Weighted clusters for the spin-1/2 XY model in a field on the Union Jack lattice, J = (1, 0.2), Δ = 0, h = 0.3

Spins 1/2 sit on the infinite Union Jack lattice (the dual of the tiling 4.8²). Its 2D cell has two sites (A, B), and A(1,0) is A shifted by (1,0) cells. Each cell's six bonds form two symmetry classes:
class 1, J₁ = 1: A–A(1,0), A–A(0,1) (making a connected net)
class 2, J₂ = 0.2: A–B, A–B(1,0), A–B(0,−1), A–B(1,−1) (making a connected net)
H = Σ J (SˣᵢSˣⱼ + SʸᵢSʸⱼ + Δ SᶻᵢSᶻⱼ) − h Σ Sᶻᵢ counts each bond once, with Δ = 0, h = 0.3 and ħ = 1. Bound the ground-state energy per site, e.

Bounds are rounded outwards (lower ones down, upper ones up), and the levels in the term-by-term sum down. Unless stated otherwise, gaps and percentages come from the printed numbers.

Let t₁, t₂ be the means of ⟨SˣSˣ + SʸSʸ⟩ over each class, z₁, z₂ those of ⟨SᶻSᶻ⟩ over each class and m(A), m(B) those of ⟨Sᶻ⟩ over each letter's sites. Then e = t₁ + 0.4 t₂ − 0.15 m(A) − 0.15 m(B). Let each bond take the field 0.0625 |J| from an A site and 0.375 |J| from a B site. One bond splits by its total Sᶻ, with levels −0.5, 0.5, −0.0625, 0.0625 in class 1; ±√(0.1² + 0.03125²), −0.04375, 0.04375 in class 2. Term by term, e ≥ −0.5 − 2 × 0.1048 = −0.7096.

Any state bounds e from above. These repeat a unit along the given cell vectors, perhaps with commuting or disjoint gates on top, so that interval arithmetic can evaluate them on the infinite lattice.
optimized unit | repeated by | e ≤
four unentangled spins | (1,1) (1,−1) | −0.3306
four spins with 12 commuting gates exp(−iθSᶻSᶻ), one a bond, in local axes | (1,1) (1,−1) | −0.3503
one 16-site cluster | (2,−2) (1,3) | −0.3446
one 16-site cluster joined by two 4-site gates | (2,2) (2,−2) | −0.3524

For Anderson's cluster bound, spread one cell's total couplings, 2 for t₁, 0.8 for t₂, 0 for z₁, 0 for z₂, −0.3 for m(A) and −0.3 for m(B), over the matching terms in a cluster, to make an operator W. Averaged over its symmetry copies, ⟨W⟩ = 2e in the ground state, so e ≥ λ/2 for its lowest eigenvalue λ. The weights can be tuned, and other terms added with weights that cancel over equivalent places, since neither changes that average. These are six of 50 clusters tried with tuned weights, each the best trade-off of bound and simplicity in its size range, except V, picked as a weaker contrast:
I, B with its four neighbours: B, A, A(−1,0), A(0,1), A(−1,1)
II, a class-2 bond with five of its eight neighbours: A, B, A(−1,1), A(−1,0), A(0,1), A(1,0), A(0,−1)
III, a class-1 bond with seven of its twelve neighbours: A, A(1,0), B(1,0), B(1,−1), A(0,1), A(0,−1), A(1,1), A(1,−1), A(2,0)
IV, a class-1 bond with eight of its twelve neighbours and two further sites: A, A(1,0), B(1,0), B(1,−1), A(−1,0), A(2,0), A(−2,0), A(3,0), A(0,1), A(0,−1), A(1,1), A(1,−1)
V, a class-1 square with eight of its 17 neighbours: A, A(1,0), A(1,1), A(0,1), B, B(2,0), B(1,1), B(1,−1), B(0,1), B(0,−1), B(2,1), B(2,−1)
VI, a class-1 bond with eight of its twelve neighbours and four further sites: A, A(1,0), B(1,0), B(1,−1), A(−1,0), A(2,0), A(0,1), A(0,−1), A(1,1), A(1,−1), A(−1,1), A(−1,−1), A(2,1), A(2,−1)

The table has certified lower bounds on e, with the number of free weights in brackets. The gap is from a row's best bound to the best trial state's energy, relative to that energy's magnitude, 0.3524.
cluster | sites | bonds by class | equal weights | tuned weights | added pair terms | added three-site terms | gap | seconds
I | 5 | 4+4 | −0.4292 | none free | none free | none free | 22% | <0.1
II | 7 | 6+4 | −0.3941 | −0.3852 (11) | −0.3818 (17) | −0.3812 (50) | 8.2% | 0.7
III | 9 | 8+8 | −0.3947 | −0.3805 (18) | −0.3775 (32) | −0.3762 (146) | 6.8% | 6
IV | 12 | 11+8 | −0.3943 | −0.3717 (13) | −0.3689 (27) | −0.3684 (122) | 4.5% | 43
V | 12 | 4+12 | −0.4345 | −0.4305 (3) | −0.4303 (7) | −0.4287 (25) | 22% | 4
VI | 14 | 17+8 | −0.3786 | −0.3690 (15) | −0.3653 (37) | not run | 3.7% | 20
On VI, tuned weights close 37% of the gap from −0.3786 and added pair terms 14%. The 9 sites of III beat the 12 of V by 0.0525.

Number the sites of II from 1 to 7. Each row's terms share its weight evenly.
for | terms | equal weight | mean in a ground state of that W | tuned weight
t₁ | 1–4, 1–5 | 2/3 | −0.270 | 1.22
t₁ | 1–6, 1–7 | 2/3 | −0.272 | 0.52
t₁ | 3–4, 3–5 | 2/3 | −0.335 | 0.26
t₂ | 1–2 | 0.2 | −0.025 | 0.29
t₂ | 2–3 | 0.2 | −0.001 | 0.12
t₂ | 2–4, 2–5 | 0.4 | 0.003 | 0.39
z₁ | 1–4, 1–5 | 0 | −0.055 | −0.3
z₁ | 1–6, 1–7 | 0 | −0.066 | 0.33
z₁ | 3–4, 3–5 | 0 | −0.098 | −0.03
z₂ | 1–2 | 0 | 0.002 | 0.25
z₂ | 2–3 | 0 | 0.030 | −0.2
z₂ | 2–4, 2–5 | 0 | 0.071 | −0.05
m(A) | 1 | −0.05 | 0.005 | −0.23
m(A) | 3 | −0.05 | 0.062 | 0.07
m(A) | 4, 5 | −0.1 | 0.143 | −0.07
m(A) | 6, 7 | −0.1 | 0.324 | −0.07
m(B) | 2 | −0.3 | 0.498 | −0.3
Equal weights let t₁ be −0.335 on 3–4 but −0.270 on the equivalent 1–4. Tuning gives these two terms the weights 0.13 and 0.61, and both means become −0.301 in a mixture of the tuned W's lowest states. For total Sᶻ = −1/2, 1/2, 3/2, 5/2, 7/2, W's lowest levels are −0.7115, −0.7704, −0.7706, −0.6863, −0.3000, and no other sector goes below the least of them. With these rounded weights, interval Cholesky factorization proves W ≥ −0.7707, so e ≥ −0.3854. The table's −0.3852 comes from a separate certificate, with the weights tuned to seven decimals.

That optimum still tells apart operators that the lattice makes equivalent. Added terms equalize the sets (a) and (b) in turn.
set | added terms | mean just before its turn | weight
(a) | SˣSˣ + SʸSʸ on 1–3 | 0.246 | −0.247
(a) | SˣSˣ + SʸSʸ on 4–5 | 0.288 | 0.344
(a) | SˣSˣ + SʸSʸ on 4–7, 5–6 | 0.281 | −0.253
(a) | SˣSˣ + SʸSʸ on 6–7 | 0.283 | 0.156
(b) | Sᶻ₁Sᶻ₃ | −0.028 | 0.025
(b) | Sᶻ₄Sᶻ₅ | −0.025 | 0.198
(b) | Sᶻ₄Sᶻ₇, Sᶻ₅Sᶻ₆ | −0.028 | −0.321
(b) | Sᶻ₆Sᶻ₇ | −0.025 | 0.098
The 17 earlier weights are now 1.583, 0.595, −0.178, 0.367, 0.039, 0.394, −0.627, 0.338, 0.289, 0.26, −0.124, −0.136, −0.261, 0.028, −0.007, −0.06, −0.3. With this rounding, W ≥ −0.7637, so e ≥ −0.3819, a gain of 0.0035. With unrounded weights, the two steps bring 89% and 11% of the gain. The table's −0.3818 comes from a separate certificate, with the weights tuned to seven decimals.

The best lower bound is the table's entry for VI with added pair terms, whose certificate isn't printed. So −0.3653 ≤ e ≤ −0.3524, which is 0.0218 to 0.0347 below the unentangled state's −0.3306. Diagonalizing 16 sites with periods (2,2) (2,−2) gives an uncertified −0.3695, which the lower bound rules out for the infinite lattice.
uncertified mean | optimum of cluster VI | best trial state | difference × coefficient in e
t₁ | −0.2770 | −0.2669 | 0.0101
t₂ | −0.0087 | −0.0035 | 0.0021
z₁ | −0.0410 | −0.0353 | 0.0000
z₂ | 0.0340 | 0.0307 | 0.0000
m(A) | 0.0690 | 0.0615 | 0.0011
m(B) | 0.4966 | 0.4994 | −0.0004
The last column adds up to 0.0129, which is cluster VI's gap.

Retuning cluster IV, without added terms, at other values of h gives these bounds, beside some of its uncertified means:
h | e ≥ | m(A) | m(B)
0.1 | −0.3193 | 0.01 | 0.49
0.5 | −0.4297 | 0.10 | 0.50
0.7 | −0.4907 | 0.14 | 0.50
1.1 | −0.6273 | 0.21 | 0.50
Used as a trial state at another h, the original ground state has energy e + (−0.5 m(A) − 0.5 m(B))(h − 0.3), which can't be below that row's bound. Since e ≤ −0.3524, h = 1.1 gives 0.5 m(A) + 0.5 m(B) ≤ (−0.6273 + 0.3524)/(−0.8) ≤ 0.344 and h = 0.1 gives 0.5 m(A) + 0.5 m(B) ≥ (−0.3193 + 0.3524)/0.2 ≥ 0.165.